The one-dimensional soft-Coulomb model of [Li–He–H–H]³⁺

Four electrons on a continuous line repel by w(r) = 1/√(r² + 1), in atomic units. Fixed nuclei of charges 3, 2, 1 and 1 at x = −3.5, −1, 1 and 3.5 attract each with v(x) = −3/√((x + 3.5)² + 1) − 2/√((x + 1)² + 1) − 1/√((x − 1)² + 1) − 1/√((x − 3.5)² + 1). E is the lowest singlet, and E′ the second singlet. Nuclear repulsion is not included.

Bounds, including those on v, orbital energies and Onsager's cost, are rounded outwards (lower ones down, upper ones up). Gaps and the percentage recovered come from the printed numbers.

Cutting the line at ±11 with Neumann conditions can only lower E, and v ≥ −0.748 outside. With one, two, three or four electrons out there, their repulsion dropped and the rest bounded as below, the energy is at least −8.867 − 0.748 = −9.615, −6.610 − 2 × 0.748 = −8.106, −3.623 − 3 × 0.748 = −5.867 or −4 × 0.748 = −2.992. So a lower bound for |x| < 11 holds on the whole line, up to −9.615.

At the nuclei, v(−3.5) = −3 − 2/√7.25 − 1/√21.25 − 1/√50 = −4.101, v(−1) = −3/√7.25 − 2 − 1/√5 − 1/√21.25 = −3.778, v(1) = −3/√21.25 − 2/√5 − 1 − 1/√7.25 = −2.917 and v(3.5) = −3/√50 − 2/√21.25 − 1/√7.25 − 1 = −2.230. Inside the cuts, orbitals 1 to 5 have energies of at least −3.623, −3.201, −2.618, −2.221, −1.890. Dropping w gives E ≥ −2 × 3.623 − 2 × 3.201 = −13.648.

Onsager: w is positive definite, so the four electrons with countercharges 1.6, 1.3, 0.7 and 0.2 at −3.5, −1, 1 and 3.5 have energy ≥ 0, self-terms included. In place of their repulsion, v becomes −1.4/√((x + 3.5)² + 1) − 0.7/√((x + 1)² + 1) − 0.3/√((x − 1)² + 1) − 0.8/√((x − 3.5)² + 1), at a cost of ½(4 + 1.6² + 1.3² + 0.7² + 0.2²)w(0) + 0.91w(2) + 2.22w(2.5) + 1.38w(4.5) + 0.32w(7) ≤ 5.967. The new levels inside the cuts give E ≥ −2 × 1.508 − 2 × 1.195 − 5.967 = −11.373, recovering 75% of w's effect (about 3.03).

A preliminary trial state gives E ≤ −10.61. Bazley's inequality w ≥ P[P(w + c)⁻¹P]⁻¹P − c holds for any projection P and shift c > 0. If P keeps the orbital products with energy under the cutoff −10.61 + 6c, all others stay at or above −10.61, and a finite matrix gives the bound. Projected singly, the pairs in the orbitals (1,1,2,2), even or odd under exchange, would trade means for harmonic means:
pair | number | ⟨w⟩ | 1/⟨1/(w + 0.1)⟩ − 0.1
(1,1) even | 1 | 0.697 | 0.624
(1,2) odd | 3 | 0.562 − 0.134 ≈ 0.428 | 0.390
(1,2) even | 1 | 0.562 + 0.134 ≈ 0.696 | 0.610
(2,2) even | 1 | 0.591 | 0.479
First order is about −13.648 + 0.697 + 3 × 0.428 + 0.696 + 0.591 ≈ −10.380. The cutoff −10.01 keeps 103 singlets and gives −10.631. The best trial state's main configurations in the first eight orbitals have these uncertified weights.
orbitals | energy | in that matrix's lowest state | in the best trial state
(1,1,2,2) | −2 × 3.623 − 2 × 3.201 = −13.648 | 0.6828 | 0.6784
(1,1,2,3) | −2 × 3.623 − 3.201 − 2.618 = −13.065 | 0.1421 | 0.1438
(1,1,2,4) | −2 × 3.623 − 3.201 − 2.221 = −12.668 | 0.1023 | 0.1039
(1,2,2,3) | −3.623 − 2 × 3.201 − 2.618 = −12.643 | 0.0575 | 0.0568
(1,2,3,3) | −3.623 − 3.201 − 2 × 2.618 = −12.060 | 0.0026 | 0.0028
(1,2,3,4) | −3.623 − 3.201 − 2.618 − 2.221 = −11.663 | 0.0019 | 0.0019
(1,2,2,5) | −3.623 − 2 × 3.201 − 1.890 = −11.915 | 0.0018 | 0.0018
all others | – | 0.0090 | 0.0106

Rayleigh–Ritz with walls at ±11 gives upper bounds, and gaps are relative to w's effect, 3.03.
c | cutoff | Neumann states | lower | upper | gap | time
0.1 | −10.01 | 103 | −10.631 | −10.618 | 0.43% | 0.12 s
0.3 | −8.81 | 310 | −10.6242 | −10.6200 | 0.14% | 0.24 s
0.5 | −7.61 | 771 | −10.6222 | −10.6204 | 0.059% | 0.76 s
So −10.6222 ≤ E ≤ −10.6204. The trial state has ⟨Σw⟩ ≈ 2.75 and largest natural occupations 1.991, 1.954, 0.044, 0.008, with 1.88, 1.33, 0.72 and 0.07 electrons nearest to x = −3.5, −1, 1 and 3.5.

The same method encloses the other state.
state | bound without w (inside the cuts) | main orbitals and weight | lower | upper | minus E
second singlet | −13.065 | (1,1,2,5), 30% | −10.2699 | −10.2682 | [0.3505, 0.3540]

Moving the four nuclei gives:
spacings | nuclear repulsion | that plus E | E′ − E
1.5, 1, 1.5 | 2w(1) + 7w(1.5) + 5w(2.5) + 3w(4) = 7.8817 | [−4.8745, −4.8720] | [0.6050, 0.6098]
2, 1.5, 2 | 2w(1.5) + 7w(2) + 5w(3.5) + 3w(5.5) = 6.1502 | [−5.4038, −5.4018] | [0.4474, 0.4538]
2.5, 2, 2.5 | 2w(2) + 7w(2.5) + 5w(4.5) + 3w(7) = 5.00308 | [−5.6192, −5.6173] | [0.3505, 0.3540]
3, 2.5, 3 | 2w(2.5) + 7w(3) + 5w(5.5) + 3w(8.5) = 4.2013 | [−5.7143, −5.7103] | [0.2858, 0.2940]
4, 3.5, 4 | 2w(3.5) + 7w(4) + 5w(7.5) + 3w(11.5) = 3.1679 | [−5.7876, −5.7833] | [0.1870, 0.1992]
The total falls at each step outwards.